N-representability conditions along a potential curve: starting from 6 electrons in 5 orbitals of isoxazole

We compare three geometries.
A. Isoxazole (C₃H₃NO, SMILES c1cnoc1, with its heavy atoms numbered from the left). Bond lengths in Å: C2–N 1.30; C2–H7 1.07.
B. Isoxazole, with its C2–H7 bond stretched from 1.07 to 1.55 Å. Bond lengths in Å: C2–N 1.30.
C. Isoxazole, with its C2–H7 bond stretched from 1.07 to 2.80 Å. Bond lengths in Å: C2–N 1.30.

We keep 6 electrons in 5 atom-centred combinations of RHF/6-31G orbitals, and freeze the other 30. They are 1 = sp(C2→H7), 2 = s(H7), 3 = sp(N), 4 = p(C2), 5 = p(N).

H = Σ h_pq E_pq + ½ Σ (pq|rs)(E_pq E_rs − δ_qr E_ps), where E_pq = a_p†a_q + b_p†b_q, and a and b annihilate up and down electrons. Our bounds are for this finite model, defined by these rounded integrals, with h_pq = h_qp, (pq|rs) = (qp|rs) = (rs|pq) and all others zero. All energies are in millihartree. H leaves out the nuclear repulsion and the frozen electrons' energy, which change with the geometry, so only the gaps can be compared between geometries. Each integral is given at A/B/C.
h11 = −2482/−2334/−2099, h22 = −1904/−1742/−1353, h33 = −2841/−2812/−2759, h44 = −2170/−2066/−1939, h55 = −2577/−2545/−2493, h12 = −439/−199/−26, h13 = −21/−26/−32, h23 = 6/2/6, h45 = −154/−157/−160
(11|11) = 830/743/644, (11|22) = 508/397/236, (11|33) = 299/292/285, (11|44) = 591/556/517, (11|55) = 325/316/306, (22|22) = 825/716/602, (22|33) = 227/202/153, (22|44) = 363/293/189, (22|55) = 234/205/153, (33|33) = 789/790/792, (33|44) = 296/297/297, (33|55) = 629/630/632, (44|44) = 557/560/564, (44|55) = 335/335/335, (55|55) = 674/676/677
(12|12) = 14/10/5, (13|13) = 1/1/1, (14|14) = 68/60/49, (15|15) = 1/1/2, (23|23) = 1/0/1, (24|24) = 4/2/1, (34|34) = 2/2/2, (35|35) = 83/84/83, (45|45) = 5/5/5
(11|12) = −2/−11/−13, (11|13) = −8/−6/−4, (11|23) = −5/0/1, (11|45) = −11/−9/−7, (22|12) = 20/−3/−13, (22|13) = −5/−2/−1, (22|23) = −8/−1/3, (22|45) = −3/−2/0, (33|12) = −3/−3/−5, (33|13) = −3/−4/−4, (33|23) = 9/5/3, (33|45) = −10/−10/−10, (44|12) = −12/−15/−14, (44|13) = −2/−1/0, (44|23) = −3/−1/−1, (44|45) = −6/−6/−6, (55|12) = −5/−5/−6, (55|13) = 0/−1/−1, (55|23) = 4/2/0, (55|45) = −7/−7/−7
(12|13) = −1/0/0, (12|45) = 1/1/1, (13|45) = 1/1/1, (14|15) = −4/−4/−3, (14|24) = 3/1/1, (14|25) = 0/1/0, (14|34) = −6/−5/−4, (14|35) = 7/7/6, (15|34) = 1/1/1, (15|35) = −3/−5/−6, (24|34) = 0/0/−1, (24|35) = 1/1/1, (25|35) = −1/−1/−2, (34|35) = −5/−5/−5

We want one set of conditions that bounds the energy E of the lowest singlet well at all three geometries. Which are needed where? The variational 2-RDM (two-electron reduced density matrix) lower bound, or bootstrap, is a semidefinite program. Its unknowns are the one- and two-body moments (expectation values), and it minimizes ⟨H⟩ under conditions that the true state meets. The moments that it finds, the minimizer, need not be those of any state. They can be taken real, and averaged over spin rotations and the changes of orbitals' signs that leave H unchanged. We start with the sum rules ⟨N⟩ = 6, ⟨E_pq N⟩ = 6⟨E_pq⟩ and ⟨S²⟩ = 0, and with ⟨O†O⟩ ≥ 0 for every O that removes two electrons (the P condition), adds two (Q) or moves one (G). At each step we try further conditions, going on to larger ones, up to a limit, if none gains much. We shortlist them by their results, and from that list keep the cheapest that lowers the largest gap at least three quarters as much as the best.

For orbital 1, say, α1 = a1†a1, β1 = b1†b1, α1′ = 1 − α1, n1 = E11, m1 = 2 − n1, q1 = n1 − 1, S1 is its spin, and z1 and s1 project on zero and single occupation. Numbers are computed in floating point unless they are called proved. Proved bounds are rounded outwards. Unproved energies and gains can be off by 1 in their last digit, as we round them so that they add up. Working uses the printed numbers, an expectation value given without working uses the unrounded moments, and a 0 may be a small number rounded.

The upper bounds come from trial states. Their main configurations are given as the number of electrons in each orbital, with their weights rounded down.
At A, the lowest singlet eigenvector is at −9919.564, with 11211 37.0%, 20211 18.3%, 11202 14.1%, 02211 9.1%, 20202 8.1%, 11220 5.8%.
At B, the lowest singlet eigenvector is at −9284.895, with 11211 42.5%, 11202 16.3%, 20211 13.4%, 02211 8.1%, 20202 6.5%, 11220 6.5%.
At C, the lowest singlet eigenvector is at −8562.739, with 11211 58.1%, 11202 22.1%, 11220 8.6%, 20211 3.2%, 02211 2.6%, 20202 1.6%.

Step 1. P, Q and G leave gaps of 1.675, 2.416 and 2.952.

We look at A. We show a few of the moments, rounded, in units of 10⁻⁴. We mostly pick ones that differ a lot from the trial state's, or that a test below depends on.
moment | meaning | trial state | minimizer
S1·S4 | spin correlation of sp(C2→H7) and p(C2) | 150 | 224
S1·S5 | spin correlation of sp(C2→H7) and p(N) | −159 | −225
S2·S4 | spin correlation of s(H7) and p(C2) | −159 | −225
S2·S5 | spin correlation of s(H7) and p(N) | 151 | 223
S4·S5 | spin correlation of p(C2) and p(N) | −4832 | −4860
E41E42 | electrons from sp(C2→H7) to p(C2) and from s(H7) to p(C2) | −69 | −193
E41E51 | electrons from sp(C2→H7) to p(C2) and from sp(C2→H7) to p(N) | 74 | 226
Against the trial state, the minimizer changes the terms of H that move no electrons by −3.14. Among the others, it saves most on moving two electrons from sp(C2→H7) to p(C2) and p(N) (−0.12), then two electrons from sp(C2→H7) and s(H7) to p(C2) (−0.07), then a pair from sp(N) to p(N) (−0.06).

To find the numbered tests, we scan thousands of simple inequalities at the minimizer, and pick a few that it breaks, favouring short ones with a large estimated gain. For contrast, we sometimes add one that it meets.

Erdahl's T2 condition is ⟨O†O + OO†⟩ ≥ 0 for any sum O of products of a creator followed by two annihilators. The three-body terms cancel.
(1) This tests the spins and occupations of s(H7), p(C2) and p(N) with the T2 operators u = b5†a4a5 and v = b2†a2a4, writing (u,v) for ⟨u†v + vu†⟩.
(u,u) = ⟨α4α5β5′ + α4′α5′β5⟩ = ⟨½ s5 + ⅔ S4·S5⟩ = ½(6482) + ⅔(−4860) = 1
(v,v) = ⟨α2β2′α4 + α2′β2α4′⟩ = ⟨½ s2 + ⅔ S2·S4⟩ = ½(5758) + ⅔(−225) = 2729
(u,v) = ⟨a2†b5†b2a5⟩ = ⟨−⅔ S2·S5⟩ = −⅔(223) ≈ −149
For O = 20u + v, (O,O) = 400(1) + 2729 + 40(−149) = −2831, which is impossible. The trial state gives 1042.

We look at B.
moment | meaning | trial state | minimizer
S1·S4 | spin correlation of sp(C2→H7) and p(C2) | 256 | 351
S1·S5 | spin correlation of sp(C2→H7) and p(N) | −279 | −353
S2·S5 | spin correlation of s(H7) and p(N) | 256 | 351
S4·S5 | spin correlation of p(C2) and p(N) | −4810 | −4870
E41² | a pair from sp(C2→H7) to p(C2) | −75 | −124
Against the trial state, the minimizer changes the terms of H that move no electrons by −3.98. Among the others, it saves most on moving a pair from sp(C2→H7) to p(C2) (−0.29), then two electrons from sp(C2→H7) to p(C2) and p(N) (−0.18), then a pair from sp(N) to p(N) (−0.16).

(2) This tests the spins and occupations of sp(C2→H7), p(C2) and p(N) with the T2 operators u = b5†a4a5, v = b4†a4a5 and w = b1†a1a4.
(u,u) = ⟨α4α5β5′ + α4′α5′β5⟩ = ⟨½ s5 + ⅔ S4·S5⟩ = ½(6497) + ⅔(−4870) ≈ 1.8
(v,v) = ⟨α4β4′α5 + α4′β4α5′⟩ = ⟨½ s4 + ⅔ S4·S5⟩ = ½(6497) + ⅔(−4870) ≈ 1.8
(w,w) = ⟨α1β1′α4 + α1′β1α4′⟩ = ⟨½ s1 + ⅔ S1·S4⟩ = ½(6610) + ⅔(351) = 3539
(u,v) = ⟨b5†b4 − b5†b4α4 − b5†b4α5⟩ = ⟨−½ E54n5 + ½ E54m4⟩ = −½(5717) + ½(5720) = 1.5
(u,w) = ⟨a1†b5†b1a5⟩ = ⟨−⅔ S1·S5⟩ = −⅔(−353) ≈ 235
(v,w) = ⟨a5†b1†b4a1⟩ = ⟨⅙ E54 + ⅙ E54q1 + ⅓ E14E51⟩ = ⅙(9237) + ⅙(956) + ⅓(−5209) = −37.5
For O = 18u − 5v − w, (O,O) = 324(1.8) + 25(1.8) + 3539 − 180(1.5) − 36(235) + 10(−37.5) ≈ −4938, which is impossible. The trial state gives 1707. Mixing in 4938/6645 ≈ 74% of the trial state would repair it, so alone it can close at most that much of the gap.

We look at C.
moment | meaning | trial state | minimizer
S1·S4 | spin correlation of sp(C2→H7) and p(C2) | 503 | 619
S2·S5 | spin correlation of s(H7) and p(N) | 499 | 618
S4·S5 | spin correlation of p(C2) and p(N) | −4794 | −4901
E21 | an electron from sp(C2→H7) to s(H7) | 5718 | 5731
E41² | a pair from sp(C2→H7) to p(C2) | −17 | −93
Against the trial state, the minimizer changes the terms of H that move no electrons by −2.94. Among the others, it saves most on moving a pair from sp(C2→H7) to p(C2) (−0.37), then an electron from sp(C2→H7) to s(H7) (−0.31), then a pair from sp(N) to p(N) (−0.28).

(3) This tests the spins and occupations of sp(C2→H7), p(C2) and p(N) with the T2 operators u = E14a5, v = E15a4 and w = E52a5.
(u,u) = ⟨½ − ½ q1q4 − ½ q1q5 + ½ q4q5 − 2 S1·S4⟩ = 2038
(v,v) = ⟨½ − ½ q1q4 − ½ q1q5 + ½ q4q5 − 2 S1·S5⟩ = 4533
(w,w) = ⟨½ + ½ q5 + ½ s5 − 2 S2·S5⟩ = 7816
(u,v) = ⟨−¼ + ¼ q1q4 + ¼ q1q5 − ¼ q4q5 + S1·S4 + S1·S5 − S4·S5⟩ = 3254
(u,w) = ⟨E41E52⟩ = 272
(v,w) = ⟨−½ E41E52⟩ = −136
For O = 14u − 10v − w, (O,O) = 196(2038) + 100(4533) + 7816 − 280(3254) − 28(272) + 20(−136) = −60892, which is impossible. The trial state gives 14889.

(4) W = 5 S4·S5 − 3 S2·S5 vanishes unless p(N) has an unpaired electron. If only orbital 4 has one too, W ≥ −15/4, and if only 2 has, W ≥ −¾. If both have, W is ½ in the quartet and −4 or 3 in the doublets. So W ≥ −4 s5.
⟨4 s5 + 5 S4·S5 − 3 S2·S5⟩ = 4(6545) + 5(−4901) − 3(618) = −179, which is impossible. The trial state gives 458.

T1 is like T2, but for products of three annihilators. Braces limit O to some orbitals. Three sets in braces give the orbitals for each of O's three factors. Doublet or quartet limits O to that spin. We can ask that a few orbitals have a positive reduced density matrix, with only the electron numbers and spins that the other orbitals can complete. Its higher moments are new unknowns, shared with any other condition on those orbitals.
A condition's cost is its number of Lagrange multipliers: one for an equation or inequality, and r(r + 1)/2 for each spin block with r rows, which makes 1000 for P, Q and G. Its gain is the rise in the bound when we add it and solve again.
To search for good orbitals for a type of condition, we estimate the gains of many choices at one geometry, solve with up to three of the most promising, and list the best at that geometry. Other candidates may just take the orbitals of a numbered test. In all we solve with 16 conditions, and list 9.
condition | cost | gain at A | gain at B | gain at C | largest gap
(2) alone | 1 | 0.216 | 0.486 | 0.413 | 2.539
(3) with any coefficients | 6 | 0.073 | 0.360 | 1.013 | 2.056
quartet T2 on {2,4,5} | 45 | 0.436 | 0.811 | 0.991 | 1.961
T2 on {2,5}†{4}{2,5} | 46 | 0.212 | 0.413 | 0.678 | 2.274
T2 on {1,5}†{5}{2,4} | 46 | 0.088 | 0.416 | 1.073 | 2.000
T2 on {4,5}†{2}{1,2,3} | 65 | 0.732 | 1.252 | 1.327 | 1.625
density matrix of {1,4,5} | 91 | 1.097 | 1.607 | 1.807 | 1.145
density matrix of {2,4,5} | 91 | 1.031 | 1.616 | 1.732 | 1.220
T1 on {1,2,4,5} | 220 | 1.122 | 1.668 | 2.015 | 0.937
We keep the density matrix of {1,4,5}, and the gaps become 0.578, 0.809 and 1.145.

Step 2. The largest gap is at C. The unit is now 10⁻⁵.
moment | meaning | trial state | minimizer
q1 | excess electrons in sp(C2→H7) | 2908 | 3049
q1q2 | excess electrons in sp(C2→H7) times excess electrons in s(H7) | −9175 | −9259
q1q4 | excess electrons in sp(C2→H7) times excess electrons in p(C2) | −1968 | −2629
q2q4 | excess electrons in s(H7) times excess electrons in p(C2) | 1064 | 1649
E21 | an electron from sp(C2→H7) to s(H7) | 57183 | 57434

(5) X = q1 + q2, the electrons in sp(C2→H7) and s(H7) less 2, takes integer values, so X² ≥ X.
⟨X⟩ = ⟨q1 + q2⟩ = 3049 + (−1119) = 1930
⟨X²⟩ = ⟨2 − s1 − s2 + 2 q1q2⟩ = 200000 − 89268 − 90400 + 2(−9259) = 1814
⟨½X(X − 1)⟩ = ½(1814) − ½(1930) = −58, which is impossible. The trial state gives 23.1. So alone it can close at most 58/81.1 ≈ 72% of the gap.

(6) An odd number of electrons in sp(C2→H7) and sp(N) leaves a net spin. With Y = q1 + 2 q2 − m3 and T = S1 + S3, Y + 2Tz is odd, so its square is at least 1, and averaging over rotations gives 3Y² + 4T² ≥ 3.
⟨Y²⟩ = ⟨5 + m3 − s1 − 4 s2 + 2 z3 + 4 q1q2 − 2 q1m3 − 4 q2m3⟩ = 500000 + 2059 − 89268 − 4(90400) + 2(85) + 4(−9259) − 2(1450) − 4(408) = 9793
⟨T²⟩ = ⟨¾ s1 + ¾ s3 + 2 S1·S3⟩ = ¾(89268) + ¾(1890) + 2(−298) = 67772.5
⟨3Y² + 4T² − 3⟩ = 3(9793) + 4(67772.5) − 300000 = 469, so it holds. The trial state gives 983.

(7) This tests the amplitude for moving two electrons from sp(C2→H7) and s(H7) to p(C2) and p(N) with the T2 operators u = b2†a4a5 and v = b5†a1a5.
(u,u) = ⟨β2′α4α5 + β2α4′α5′⟩ = ⟨¼ − ¼ q2q4 − ¼ q2q5 + ¼ q4q5 + ⅓ S2·S4 + ⅓ S2·S5 + ⅓ S4·S5⟩ = 25000 − ¼(1649) − ¼(−1582) + ¼(−35013) + ⅓(−5618) + ⅓(4929) + ⅓(−47943) ≈ 19.3
(v,v) = ⟨α1α5β5′ + α1′α5′β5⟩ = ⟨½ s5 + ⅔ S1·S5⟩ = ½(64814) + ⅔(−5687) ≈ 28616
(u,v) = ⟨−a4†b5†b2a1⟩ = ⟨−⅓ E41E52 − ⅙ E51E42⟩ = −⅓(2652) − ⅙(3067) ≈ −1395
For O = 20u + v, (O,O) = 400(19.3) + 28616 + 40(−1395) = −19464, which is impossible. The trial state gives 29257. So alone it can close at most 19464/48721 ≈ 40% of the gap.

We solve with 18 conditions, and list 11.
condition | cost | gain at A | gain at B | gain at C | largest gap
(5) alone | 1 | 0.000 | 0.007 | 0.035 | 1.110
(6) alone | 1 | 0.000 | 0.000 | 0.000 | 1.145
(7) alone | 1 | 0.000 | 0.000 | 0.032 | 1.113
density matrix of {1,2} | 15 | 0.094 | 0.116 | 0.066 | 1.079
T1 on {1,2,4} | 37 | 0.099 | 0.121 | 0.064 | 1.081
quartet T2 on {1,2,3} | 45 | 0.048 | 0.030 | 0.010 | 1.135
quartet T2 on {1,2,5} | 45 | 0.065 | 0.005 | 0.010 | 1.135
(7) for every choice of orbitals | 120 | 0.000 | 0.000 | 0.032 | 1.113
doublet T2 on {1,2}†{1,2}{4,5} | 136 | 0.196 | 0.075 | 0.010 | 1.135
T2 on {4,5}†{1,2}{1,2,3} | 157 | 0.151 | 0.194 | 0.292 | 0.853
density matrices of {1,2,4} and {1,2,5} | 182 | 0.406 | 0.491 | 0.639 | 0.506
We keep the density matrices of {1,2,4} and {1,2,5}, and the gaps become 0.172, 0.318 and 0.506.

Step 3. The largest gap is at C.
moment | meaning | trial state | minimizer
m3 | holes in sp(N) | 1851 | 2004
q1q4 | excess electrons in sp(C2→H7) times excess electrons in p(C2) | −1968 | −2223
q2q4 | excess electrons in s(H7) times excess electrons in p(C2) | 1064 | 1210
E13 | an electron from sp(N) to sp(C2→H7) | 12005 | 12212
E21q4 | an electron from sp(C2→H7) to s(H7), times excess electrons in p(C2) | −8472 | −8176

(8) This tests the amplitude for moving an electron from sp(C2→H7) to s(H7) with the T2 operators u = b2†a4a5 and v = b1†a4a5.
(u,u) = ⟨β2′α4α5 + β2α4′α5′⟩ = ⟨¼ − ¼ q2q4 − ¼ q2q5 + ¼ q4q5 + ⅓ S2·S4 + ⅓ S2·S5 + ⅓ S4·S5⟩ = 5
(v,v) = ⟨β1′α4α5 + β1α4′α5′⟩ = ⟨¼ − ¼ q1q4 − ¼ q1q5 + ¼ q4q5 + ⅓ S1·S4 + ⅓ S1·S5 + ⅓ S4·S5⟩ = 85
(u,v) = ⟨b2†b1 − b2†b1α4 − b2†b1α5⟩ = ⟨−⅙ E21 − ⅓ E21q4 − ⅓ E21q5 − ⅙ E41E24 − ⅙ E51E25⟩ = −58
For O = 2u + v, (O,O) = 4(5) + 85 + 4(−58) = −127, which is impossible. The trial state gives 128.

T2′ extends T2 by letting each of its two squares add its own single annihilators, on any of the same orbitals, to O.
We solve with 19 conditions, and list 9.
condition | cost | gain at A | gain at B | gain at C | largest gap
(8) with any coefficients | 3 | 0.000 | 0.000 | 0.009 | 0.497
T2 on {1,2}†{4}{5} | 13 | 0.000 | 0.000 | 0.009 | 0.497
T1 on {2}{1,2}{1,3} | 16 | 0.000 | 0.001 | 0.015 | 0.491
quartet T2 on {1,2,3} | 45 | 0.001 | 0.000 | 0.002 | 0.504
density matrix of {1,2,3} | 91 | 0.054 | 0.048 | 0.051 | 0.455
density matrices of {1,2,3} and {2,4,5} | 182 | 0.062 | 0.073 | 0.119 | 0.387
T1 on {1,3,4,5} | 220 | 0.012 | 0.016 | 0.042 | 0.464
density matrices of {1,2,3}, {1,3,4} and {2,4,5} | 273 | 0.075 | 0.108 | 0.151 | 0.355
T2′ on {1,2,3,4,5}†{5}{1,4} | 520 | 0.009 | 0.000 | 0.020 | 0.486
We keep the density matrices of {1,2,3} and {2,4,5}, and the gaps become 0.110, 0.245 and 0.387.

Step 4. The largest gap is at C. The unit is now 10⁻⁴.
moment | meaning | trial state | minimizer
m3 | holes in sp(N) | 185 | 196
q1q4 | excess electrons in sp(C2→H7) times excess electrons in p(C2) | −197 | −216
q1q5 | excess electrons in sp(C2→H7) times excess electrons in p(N) | 195 | 211
E13 | an electron from sp(N) to sp(C2→H7) | 1200 | 1219
E23 | an electron from sp(N) to s(H7) | −880 | −910

We solve with 9 conditions, and list 5.
condition | cost | gain at A | gain at B | gain at C | largest gap
T1 on {1,2}{1,4}{2,4,5} | 130 | 0.000 | 0.001 | 0.001 | 0.386
quartet T2 on {1,2,3,4} | 300 | 0.008 | 0.011 | 0.005 | 0.382
density matrix of {1,3,4,5} | 475 | 0.105 | 0.230 | 0.305 | 0.082
T2 on {1,2,4,5}†{1,2}{2,4} | 484 | 0.000 | 0.004 | 0.001 | 0.386
T1 on {3,4}{1,2,3,5}{1,2,4,5} | 573 | 0.019 | 0.038 | 0.053 | 0.334
We keep the density matrix of {1,3,4,5}, and the gaps become 0.005, 0.015 and 0.082.

The non-parallelity error, the largest gap less the smallest, has gone from 1.277 to 0.077. For comparison, P, Q and G would leave 0.089, 0.226 and 0.482 with all of T1 at a cost of 875, or 0.003, 0.017 and 0.037 with all of T2′ at a cost of 10455.

For the conditions that we kept, the Lagrange multipliers write H as a constant plus terms with nonnegative expectation values (a sum-of-squares certificate, too long to print). Rounding them and the trial states, checking in exact arithmetic and rounding the result outwards proves −9919.570 ≤ E(A) ≤ −9919.564, −9284.910 ≤ E(B) ≤ −9284.895 and −8562.822 ≤ E(C) ≤ −8562.738.
Evaluating the certificate in the trial state shows where the remaining gap at C is, rounded so as to add up: 0.001 in P, 0.034 in Q, 0.027 in G, 0.011 in the density matrices of {1,2,4} and {1,2,5}, 0.002 in the density matrices of {1,2,3} and {2,4,5} and 0.007 in the density matrix of {1,3,4,5}. The other condition has under 0.001.